Which excitation classes a density-matrix bound needs: LiBH₂, (6e, 10o)

The model geometry is planar C2v, with these bond lengths in Å: Li–B 2.19; each B–H 1.23. Angle: H1–B–H2 109°. H is the Coulomb Hamiltonian of 6 electrons in the 10 natural orbitals of a ¹A₁ CASSCF/6-31G solution, with 2 inner orbitals (2 a₁) kept full. This finite model is defined by its integrals in double precision, and its lower bounds say nothing about the continuum.

Orbitals (C2v labels; main atomic weights; outer means beyond the valence shells):
1 (a₁): σ(B–H); H 1s 51%, B 2s 30%
2 (b₂): σ(B–H); H 1s 51%, B 2p 49%
3 (a₁): σ(Li–B); B 2p 44%, B 2s 28%
4 (b₁): B 2pπ
5 (a₁): σ*(Li–B); Li 2s 52%, B 2p 13%, non-valence 14%
6 (b₂): σ*(B–H); H 1s 48%, B 2p 48%
7 (a₁): σ*(B–H); H 1s 48%, B 2s 28%
8 (b₂), 9 (a₁): outer
10 (b₁): π*(Li–B); Li 2p 64%, B 2p 15%, non-valence 21%

The determinant Φ with occupations |2220000000⟩ lies at −33.1983 hartree. E is H's lowest singlet eigenvalue, in millihartree (mEh) from there, and −E will be called the correlation energy. If operators are sorted by whether each index is filled or empty in Φ, which classes tighten the lower bound?

Energy bounds are rounded outwards (lower ones down, upper ones up). The gaps and percentages that follow come from the printed numbers.

⟨H⟩ is linear in the one- and two-electron density matrices (the moments), so its minimum under conditions that every state obeys is a lower bound, here certified in interval arithmetic. The minimizing moments are called the optimum. With annihilators a, occupations n = a†a and their total N, ⟨B†B⟩ ≥ 0 for any linear combination B of monomials aa (D), a†a† (Q) or a†a (G). For aaa (T1) or a†aa (T2), the three-electron terms cancel in ⟨B†B + BB†⟩ ≥ 0. The moments are spin-invariant, and obey the sum rules ⟨X(N − 6)⟩ = ⟨XS_z⟩ = 0 for X = 1 or a†a.

Full CI (1,338 ¹A₁ functions) gives a state Ψ with the leading weights |2220000000⟩ 0.938, |2202000000⟩ 0.015, |2200200000⟩ 0.013, |1120011000⟩ 0.0061, |2020020000⟩ 0.0038, |2110110000⟩ 0.0032 and occupations 1.972, 1.969, 1.931, 0.035, 0.035, 0.022, 0.020, 0.008, 0.006, 0.003. Ψ proves E ≤ −73.359 and is numerically exact, so a lower bound's gap to that is its own slack. DQG gives E ≥ −86.81 in 0.4 s, a gap of 13.451 mEh, or 18% of the correlation energy.

Write o for an annihilator on the filled orbitals 1, 2 and 3, and v for one on the empty 4, 5, 6, 7, 8, 9 and 10. The column Φ has ⟨B†B⟩, or ⟨B†B + BB†⟩, in Φ for a monomial B on distinct spin orbitals. Moments are uncertified. Barring one class of monomials from the B of DQG gives:
class | monomials | Φ | E ≥ without it | factor on the gap
oo (D) | C(6,2) = 15 | 1 | −97.6 | ×1.80
ov (D) | 6×14 = 84 | 0 | −98.1 | ×1.84
vv (D) | C(14,2) = 91 | 0 | −102.7 | ×2.18
o†o† (Q) | C(6,2) = 15 | 0 | −89.77 | ×1.22
o†v† (Q) | 6×14 = 84 | 0 | −87.22 | ×1.03
v†v† (Q) | C(14,2) = 91 | 1 | −89.77 | ×1.22
o†o (G) | 6×6 = 36 | 0 | −116.2 | ×3.18
o†v (G) | 6×14 = 84 | 0 | −256.2 | ×13.6
v†o (G) | 14×6 = 84 | 1 | −221.4 | ×11.0
v†v (G) | 14×14 = 196 | 0 | −114.6 | ×3.07

Without vv, the optimum violates D, for example on orbitals 3 [σ(Li–B)] and 5 [σ*(Li–B)]. Take B₁ = a₃↓a₃↑ and B₂ = a₅↓a₅↑.
rounded mean of | Ψ | optimum
B₁†B₁ = n₃↑n₃↓ | 0.961 | 0.915
B₂†B₂ = n₅↑n₅↓ | 0.013 | −0.005
B₁†B₂ = a†₃↑a†₃↓a₅↓a₅↑ | −0.113 | −0.138
The last column's −0.005 for B₂ is already impossible, and the cross term makes it worse. For B = B₁ + 4B₂, ⟨B†B⟩ = 0.915 − 16×0.005 − 8×0.138 = −0.269, against 0.265 in Ψ.

Without o†o†, the optimum violates Q, for example on orbitals 2 [σ(B–H)], 3 [σ(Li–B)] and 4 [B 2pπ]. Take B₁ = a†₄↑a†₄↓, B₂ = a†₃↑a†₃↓ and B₃ = a†₂↑a†₂↓.
rounded mean of | Ψ | optimum
B₁†B₁ = (1−n₄↑)(1−n₄↓) = 1 − n₄↑ − n₄↓ + n₄↑n₄↓ | 0.9812 | 0.9629
B₂†B₂ = (1−n₃↑)(1−n₃↓) = 1 − n₃↑ − n₃↓ + n₃↑n₃↓ | 0.0297 | 0.0329
B₃†B₃ = (1−n₂↑)(1−n₂↓) = 1 − n₂↑ − n₂↓ + n₂↑n₂↓ | 0.0079 | 0.0106
B₁†B₂ = a₄↓a₄↑a†₃↑a†₃↓ = a†₃↑a†₃↓a₄↓a₄↑ | −0.1208 | −0.1471
B₁†B₃ = a₄↓a₄↑a†₂↑a†₂↓ = a†₂↑a†₂↓a₄↓a₄↑ | −0.0051 | −0.0402
B₂†B₃ = a₃↓a₃↑a†₂↑a†₂↓ = a†₂↑a†₂↓a₃↓a₃↑ | 0.0028 | −0.0088
For B = B₁ + 4B₂ + 4B₃, the last column gives ⟨B†B⟩ = 0.9629 + 16×0.0329 + 16×0.0106 − 8×0.1471 − 8×0.0402 − 32×0.0088 = −0.1211, against 0.6652 in Ψ.

Without o†v, the optimum violates G, for example on orbitals 2 [σ(B–H)], 3 [σ(Li–B)], 5 [σ*(Li–B)] and 6 [σ*(B–H)]. Take B₁ = a†₅↓a₃↓, B₂ = a†₃↑a₅↑ and B₃ = a†₂↑a₆↑.
rounded mean of | Ψ | optimum
B₁†B₁ = n₃↓(1−n₅↓) = n₃↓ − n₃↓n₅↓ | 0.965 | 0.864
B₂†B₂ = (1−n₃↑)n₅↑ = n₅↑ − n₃↑n₅↑ | 0.017 | 0.062
B₃†B₃ = (1−n₂↑)n₆↑ = n₆↑ − n₂↑n₆↑ | 0.008 | 0.041
B₁†B₂ = a†₃↓a₅↓a†₃↑a₅↑ = a†₃↑a†₃↓a₅↓a₅↑ | −0.113 | −0.215
B₁†B₃ = a†₃↓a₅↓a†₂↑a₆↑ = −a†₂↑a†₃↓a₆↑a₅↓ | 0.033 | 0.180
B₂†B₃ = a†₅↑a₃↑a†₂↑a₆↑ = −a†₂↑a†₅↑a₆↑a₃↑ | −0.007 | 0.003
For B = B₁ + 2B₂ − 2B₃, the last column gives ⟨B†B⟩ = 0.864 + 4×0.062 + 4×0.041 − 4×0.215 − 4×0.180 − 8×0.003 = −0.328, against 0.537 in Ψ.

Now add one three-index class to DQG. An eigenvalue is the least value of a condition's mean square over B with coefficients of norm 1, here at the DQG optimum (– if above −10⁻⁵).
class | monomials | Φ | eigenvalue | E ≥ | gap closed
ooo (T1) | C(6,3) = 20 | 1 | – | −86.81 | 0%
oov (T1) | C(6,2)×14 = 210 | 0 | −0.0016 | −86.72 | 0.7%
ovv (T1) | 6×C(14,2) = 546 | 0 | −0.0021 | −86.66 | 1.1%
vvv (T1) | C(14,3) = 364 | 1 | – | −86.81 | 0%
o†oo (T2) | 6×C(6,2) = 90 | 0 | −0.0038 | −86.59 | 1.6%
o†ov (T2) | 6×6×14 = 504 | 0 | −0.0036 | −86.06 | 5.6%
o†vv (T2) | 6×C(14,2) = 546 | 1 | – | −86.81 | 0%
v†oo (T2) | 14×C(6,2) = 210 | 1 | – | −86.81 | 0%
v†ov (T2) | 14×6×14 = 1176 | 0 | −0.0047 | −83.38 | 25%
v†vv (T2) | 14×C(14,2) = 1274 | 0 | −0.0044 | −85.97 | 6.2%

Within v†ov, the DQG optimum violates T2, for example on orbitals 2 [σ(B–H)], 4 [B 2pπ] and 6 [σ*(B–H)]. Take B₁ = a†₆↓a₄↑a₂↑ and B₂ = a†₄↓a₆↑a₂↑ (braces are anticommutators).
rounded mean of | Ψ | DQG
{B₁†, B₁} = n₂↑n₄↑(1−n₆↓) + (1−n₂↑)(1−n₄↑)n₆↓ = n₆↓ + n₂↑n₄↑ − n₂↑n₆↓ − n₄↑n₆↓ | 0.0231 | 0.0285
{B₂†, B₂} = n₂↑(1−n₄↓)n₆↑ + (1−n₂↑)n₄↓(1−n₆↑) | 0.0032 | 0.0001
{B₁†, B₂} = −[n₂↑ + (1−n₂↑)]a†₄↑a†₄↓a₆↓a₆↑ = −a†₄↑a†₄↓a₆↓a₆↑ | −0.0038 | −0.0088
In the last column the cross term's size exceeds the Cauchy–Schwarz limit √(0.0285×0.0001) = 0.0017. For B = B₁ + 3B₂, ⟨B†B + BB†⟩ = 0.0285 + 9×0.0001 − 6×0.0088 = −0.0234, against 0.0291 in Ψ. Alone, this 2×2 block gives E ≥ −86.76, closing 0.4% of the gap.

Two classes in the same B also bring their cross terms. The best six of the 21 pairs within T1 or T2:
pair | their separate shares | E ≥ | gap closed
o†vv with v†ov | 0% and 25% | −80.71 | 45%
o†ov with v†vv | 5.6% and 6.2% | −81.47 | 40%
o†oo with v†ov | 1.6% and 25% | −81.72 | 38%
o†ov with v†ov | 5.6% and 25% | −81.84 | 37%
v†ov with v†vv | 25% and 6.2% | −82.28 | 34%
v†ov with v†oo | 25% and 0% | −83.33 | 26%

Across o†vv and v†ov, the DQG optimum violates T2, for example on orbitals 1, 2 [σ(B–H)], 3 [σ(Li–B)], 5 [σ*(Li–B)] and 6, 7 [σ*(B–H)]. Take B₁ = a†₁↓a₇↑a₆↑, B₂ = a†₅↓a₆↑a₃↑ and B₃ = a†₆↓a₆↑a₂↑.
rounded mean of | Ψ | DQG
{B₁†, B₁} = (1−n₁↓)n₆↑n₇↑ + n₁↓(1−n₆↑)(1−n₇↑) = n₁↓ − n₁↓n₆↑ − n₁↓n₇↑ + n₆↑n₇↑ | 0.9734 | 0.9777
{B₂†, B₂} = n₃↑(1−n₅↓)n₆↑ + (1−n₃↑)n₅↓(1−n₆↑) | 0.0212 | 0.0190
{B₃†, B₃} = n₂↑n₆↑(1−n₆↓) + (1−n₂↑)(1−n₆↑)n₆↓ | 0.0038 | 0.0027
{B₁†, B₂} = [n₆↑ + (1−n₆↑)]a†₅↓a†₇↑a₃↑a₁↓ = a†₅↓a†₇↑a₃↑a₁↓ | 0.0022 | −0.0079
{B₁†, B₃} = [n₆↑ + (1−n₆↑)]a†₆↓a†₇↑a₂↑a₁↓ = a†₆↓a†₇↑a₂↑a₁↓ | −0.0357 | −0.0414
{B₂†, B₃} = −[n₆↑ + (1−n₆↑)]a†₃↑a†₆↓a₅↓a₂↑ = −a†₃↑a†₆↓a₅↓a₂↑ | −0.0027 | −0.0053
For B = B₁ + 5B₂ + 17B₃, the last column gives ⟨B†B + BB†⟩ = 0.9777 + 25×0.0190 + 289×0.0027 − 10×0.0079 − 34×0.0414 − 170×0.0053 = −0.1546, against 0.9508 in Ψ. Alone, this 3×3 block gives E ≥ −86.79, closing 0.1% of the gap.

Across o†ov and v†vv, the DQG optimum violates T2, for example on orbitals 1, 2 [σ(B–H)], 4 [B 2pπ] and 6, 7 [σ*(B–H)]. Take B₁ = a†₄↓a₇↓a₆↑, B₂ = a†₆↓a₇↓a₄↑ and B₃ = a†₂↓a₄↑a₁↓, with {B₁†, B₃} = 0.
rounded mean of | Ψ | DQG
{B₁†, B₁} = (1−n₄↓)n₆↑n₇↓ + n₄↓(1−n₆↑)(1−n₇↓) = n₄↓ − n₄↓n₆↑ − n₄↓n₇↓ + n₆↑n₇↓ | 0.0207 | 0.0253
{B₂†, B₂} = n₄↑(1−n₆↓)n₇↓ + (1−n₄↑)n₆↓(1−n₇↓) | 0.0107 | 0.0073
{B₃†, B₃} = n₁↓(1−n₂↓)n₄↑ + (1−n₁↓)n₂↓(1−n₄↑) | 0.0115 | 0.0042
{B₁†, B₂} = −[n₇↓ + (1−n₇↓)]a†₆↑a†₆↓a₄↓a₄↑ = −a†₆↑a†₆↓a₄↓a₄↑ | −0.0038 | −0.0088
{B₂†, B₃} = −[n₄↑ + (1−n₄↑)]a†₂↓a†₇↓a₆↓a₁↓ = −a†₂↓a†₇↓a₆↓a₁↓ | 0.0062 | 0.0058
For B = B₁ + 2B₂ − 2B₃, the last column gives ⟨B†B + BB†⟩ = 0.0253 + 4×0.0073 + 4×0.0042 − 4×0.0088 − 8×0.0058 = −0.0103, against 0.0447 in Ψ. Alone, this 3×3 block gives E ≥ −86.78, closing 0.2% of the gap.

From the best pair, classes are added according to the eigenvalue that they expose at the last optimum.
added | eigenvalue | spin-adapted operators | E ≥ | gap over −E | DQG gap closed | seconds
o†vv, v†ov | −0.0068 | 651 | −80.71 | 10% | 45% | 1.2
o†oo | −0.0071 | 687 | −77.09 | 5.1% | 72% | 1.2
o†ov | −0.0028 | 876 | −75.76 | 3.3% | 82% | 2.6
v†vv | −0.0010 | 1366 | −74.431 | 1.5% | 92% | 6.9
v†oo | −0.00010 | 1450 | −73.695 | 0.46% | 98% | 8.4
ooo, oov, ovv, vvv | not calculated | 1900 | −73.691 | 0.45% | 98% | 8.9

With 34% of the operators, o†vv and v†ov bring 46% of what all of T1 and T2 bring.